Order of two Bloch levels at Γ in a simple cubic lattice with space group P4̄3m

A particle in the infinite continuum has H = −∇² + V, with

V = −0.4 C₁ + 0.2 C₂ − C₃
C₁ = cos x + cos y + cos z
C₂ = cos(x + y) + cos(x − y) + cyclic
C₃ = sin x sin y sin z

Lengths are in units of a/2π and energies of (2πħ/a)²/2m, for a cube of side a. Reciprocal vectors G = (h, j, l) have integer entries, and |G|² = h² + j² + l².

At Bloch vector k = (0, 0, 0), sector A is even under (x, y, z) → (−x, −y, z), and odd under (−z, y, −x). Sector B is even under (y, x, z), and odd under (−y, −x, z). Bound their lowest levels, E_A and E_B, and Δ = E_B − E_A. “+ cyclic” adds the two images, under x → y → z → x, of all the terms before it in its sum.

Bounds are rounded outwards (lower ones down, upper ones up). Percentages and bounds on Δ come from the printed numbers.

Term by term V ≥ −(0.4×3 + 0.2×6 + 1×1) = −3.4, and subdividing the cell proves V ≥ v = −1.14.

Sector A has symmetrized waves of kinetic energy 1, 2, 4, …, of which ten are needed.

function | kinetic energy t | mean square
f₁ = cos x − cos z | 1 | 1
f₂ = cos x cos y − cos y cos z | 2 | 1/2
f₃ = cos 2x − cos 2z | 4 | 1
f₄ = cos 2x cos y − cos y cos 2z | 5 | 1/2
f₅ = cos 2x cos z − cos x cos 2z | 5 | 1/2
f₆ = cos x cos 2y − cos 2y cos z | 5 | 1/2
f₇ = cos 2x cos y cos z − cos x cos y cos 2z | 6 | 1/4
f₈ = sin 2x sin y sin z − sin x sin y sin 2z | 6 | 1/4
f₉ = cos 2x cos 2y − cos 2y cos 2z | 8 | 1/2
f₁₀ = sin 2x sin 2y sin z − sin x sin 2y sin 2z | 9 | 1/4

C₁f₁ = f₂ + (1/2) f₃
C₂f₁ = −f₁ + f₄ + f₅
C₃f₁ = (1/2) f₈
Vf₁ = −0.2 f₁ − 0.4 f₂ − 0.2 f₃ + 0.2 f₄ + 0.2 f₅ − 0.5 f₈
C₁f₂ = (1/2) f₁ + (1/2) f₄ + (1/2) f₆
C₂f₂ = −f₂ + (1/2) f₃ + f₇ + (1/2) f₉
C₃f₂ = (1/4) f₁₀
Vf₂ = −0.2 f₁ − 0.2 f₂ + 0.1 f₃ − 0.2 f₄ − 0.2 f₆ + 0.2 f₇ + 0.1 f₉ − 0.25 f₁₀

So f₁ has energy θ = 1 − 0.2 = 0.8, and squared couplings (after normalization) w₂ = 0.4²/2 = 0.08, w₃ = 0.2² = 0.04, w₄ = 0.2²/2 = 0.02, w₅ = 0.2²/2 = 0.02 and w₈ = 0.5²/4 = 0.0625. Orthogonal to f₁ and f₂, H ≥ t + v ≥ 4 − 1.14 = 2.86. So E = 0.689 is a lower bound if the Schur complement of H − E on f₁ and f₂ is nonnegative. Each other function lowers that by at most the product of its couplings over t + v − E, which leaves [[a, b], [b, c]], with
a = 0.111 − 0.04/2.171 − 0.04/3.171 − 0.0625/4.171 ≥ 0.0649
c = 0.5555 − 0.01/2.171 − 0.04/3.171 − 0.01/4.171 − 0.005/6.171 − 0.015625/7.171 ≥ 0.5328
|b| = |−0.2 + 0.02/2.171 + 0.02/3.171| ≤ 0.1845
As a > 0 and ac ≥ b², E_A ≥ 0.689. From above, f₁ + u f₂ has energy (0.8 − 0.4 u + 0.9 u²)/(1 + 0.5 u²), and u = 0.37 gives E_A ≤ 0.726.

Sector B starts at t = 1, 2, 2, …, of which 19 are needed.

function | t | mean square
g₁ = sin x + sin y | 1 | 1
g₂ = sin(x + y) | 2 | 1/2
g₃ = sin x sin z + sin y sin z | 2 | 1/2
g₄ = sin x cos z + sin y cos z | 2 | 1/2
g₅ = sin(x + y) sin z | 3 | 1/4
g₆ = sin(x + y) cos z | 3 | 1/4
g₇ = sin 2x + sin 2y | 4 | 1
g₈ = sin(2x + y) + sin(x + 2y) | 5 | 1
g₉ = sin 2x sin z + sin 2y sin z | 5 | 1/2
g₁₀ = sin 2x cos z + sin 2y cos z | 5 | 1/2
g₁₁ = sin(2x − y) − sin(x − 2y) | 5 | 1
g₁₂ = sin x sin 2z + sin y sin 2z | 5 | 1/2
g₁₃ = sin x cos 2z + sin y cos 2z | 5 | 1/2
g₁₄ = sin(2x + y) sin z + sin(x + 2y) sin z | 6 | 1/2
g₁₅ = sin(2x − y) sin z − sin(x − 2y) sin z | 6 | 1/2
g₁₆ = sin(x + y) sin 2z | 6 | 1/4
g₁₇ = sin 2x sin 2z + sin 2y sin 2z | 8 | 1/2
g₁₈ = sin(2x + y) cos 2z + sin(x + 2y) cos 2z | 9 | 1/2
g₁₉ = sin(2x − y) cos 2z − sin(x − 2y) cos 2z | 9 | 1/2

C₁g₁ = g₂ + g₄ + (1/2) g₇
C₂g₁ = 2 g₆ + (1/2) g₈ + g₁₀ + (1/2) g₁₁
C₃g₁ = (1/2) g₃ − (1/4) g₁₄ + (1/4) g₁₅
Vg₁ = −0.4 g₂ − 0.5 g₃ − 0.4 g₄ + 0.4 g₆ − 0.2 g₇ + 0.1 g₈ + 0.2 g₁₀ + 0.1 g₁₁ + 0.25 g₁₄ − 0.25 g₁₅
C₁g₃ = g₅ + (1/2) g₉ + (1/2) g₁₂
C₂g₃ = (1/2) g₁₄ + (1/2) g₁₅ + g₁₆ + (1/2) g₁₇
C₃g₃ = (1/4) g₁ − (1/8) g₈ + (1/8) g₁₁ − (1/4) g₁₃ + (1/8) g₁₈ − (1/8) g₁₉
Vg₃ = −0.25 g₁ − 0.4 g₅ + 0.125 g₈ − 0.2 g₉ − 0.125 g₁₁ − 0.2 g₁₂ + 0.25 g₁₃ + 0.1 g₁₄ + 0.1 g₁₅ + 0.2 g₁₆ + 0.1 g₁₇ − 0.125 g₁₈ + 0.125 g₁₉

Here θ = 1, and w₂ = 0.4²/2 = 0.08, w₃ = 0.5²/2 = 0.125, w₄ = 0.4²/2 = 0.08, w₆ = 0.4²/4 = 0.04, w₇ = 0.2² = 0.04, w₈ = 0.1² = 0.01, w₁₀ = 0.2²/2 = 0.02, w₁₁ = 0.1² = 0.01, w₁₄ = 0.25²/2 = 0.03125 and w₁₅ = 0.25²/2 = 0.03125. Keeping g₁ and g₃, with E = 0.45 below 2 − 1.14:
a = 0.55 − 0.16/0.41 − 0.04/1.41 − 0.04/2.41 − 0.04/3.41 − 0.0625/4.41 ≥ 0.0888
c = 0.775 − 0.04/1.41 − 0.1025/3.41 − 0.02/4.41 − 0.005/6.41 − 0.015625/7.41 ≥ 0.7091
b = −0.25
As a > 0 and ac ≥ b², E_B ≥ 0.45. From above, g₁ + u g₃ has energy (1 − 0.5 u + u²)/(1 + 0.5 u²), and u = 0.45 gives E_B ≤ 0.888.

So far −0.276 ≤ Δ ≤ 0.199, which leaves the order open. Now let P project on a sector's n functions of least kinetic energy, listed above or not. Ritz's upper bound ignores the rest. Schur's lower bound keeps the couplings to them, but lowers V to −1.14 among them. Aronszajn's lowers W = V + 1.14 ≥ 0 to WP(PWP)⁻¹PW, and also bounds the second level, which Temple's inequality needs.

sector | n | Ritz (upper) | Schur | Aronszajn | Temple | (upper − best lower)/splitting | time
A | 1 | 0.80 | 0.52 | 0.56 | 0.12 | 471% | 4 ms
A | 3 | 0.718 | 0.695 | 0.696 | 0.638 | 43% | 4 ms
A | 8 | 0.70130 | 0.70072 | 0.70074 | 0.69753 | 1.1% | 4 ms
A | 20 | 0.700816 | 0.700801 | 0.700802 | 0.700662 | 0.027% | 5 ms
A | 46 | 0.70080309 | 0.70080303 | 0.70080303 | 0.70080213 | 0.00012% | 8 ms
B | 1 | 1.00 | 0.36 | 0.50 | no bound | 982% | 4 ms
B | 4 | 0.785 | 0.734 | 0.739 | 0.629 | 90% | 3 ms
B | 13 | 0.765 | 0.748 | 0.749 | 0.693 | 31% | 4 ms
B | 29 | 0.75185 | 0.75171 | 0.75172 | 0.75060 | 0.26% | 6 ms
B | 74 | 0.75173437 | 0.75173347 | 0.75173348 | 0.75171872 | 0.0017% | 32 ms

Hence 0.05093039 ≤ Δ ≤ 0.05093134, and A is lower. Among all the levels at this k (uncertified), E_A is shared by bands 2 and 3 and E_B is shared by bands 4 to 6.

First-order perturbation theory gives Δ = 0.2. Second order gives 0.8 − 0.08/1 − 0.04/3 − 0.04/4 − 0.0625/5 ≈ 0.684 for A, which is provably too low, by about 33% of |Δ|. For B it gives 1 − 0.285/1 − 0.04/2 − 0.04/3 − 0.04/4 − 0.0625/5 ≈ 0.659, which is provably too low, by about 182% of |Δ|.

Against E_A ≈ 0.7008030, at n = 8 the Ritz value, 0.7012977, is 0.0004947 too high and the Schur bound, 0.7007283, is 0.0000747 too low. The omitted part of the state has mean kinetic energy 9.1 and mean potential −0.1 (uncertified), where the bound assumes −1.14. Giving every omitted function the least of their kinetic energies, 8, makes the Schur bound 0.7006059, which multiplies its error by 2.6. Using the floor −3.4 instead makes the Schur bound 0.7004673, which multiplies its error by 4.5.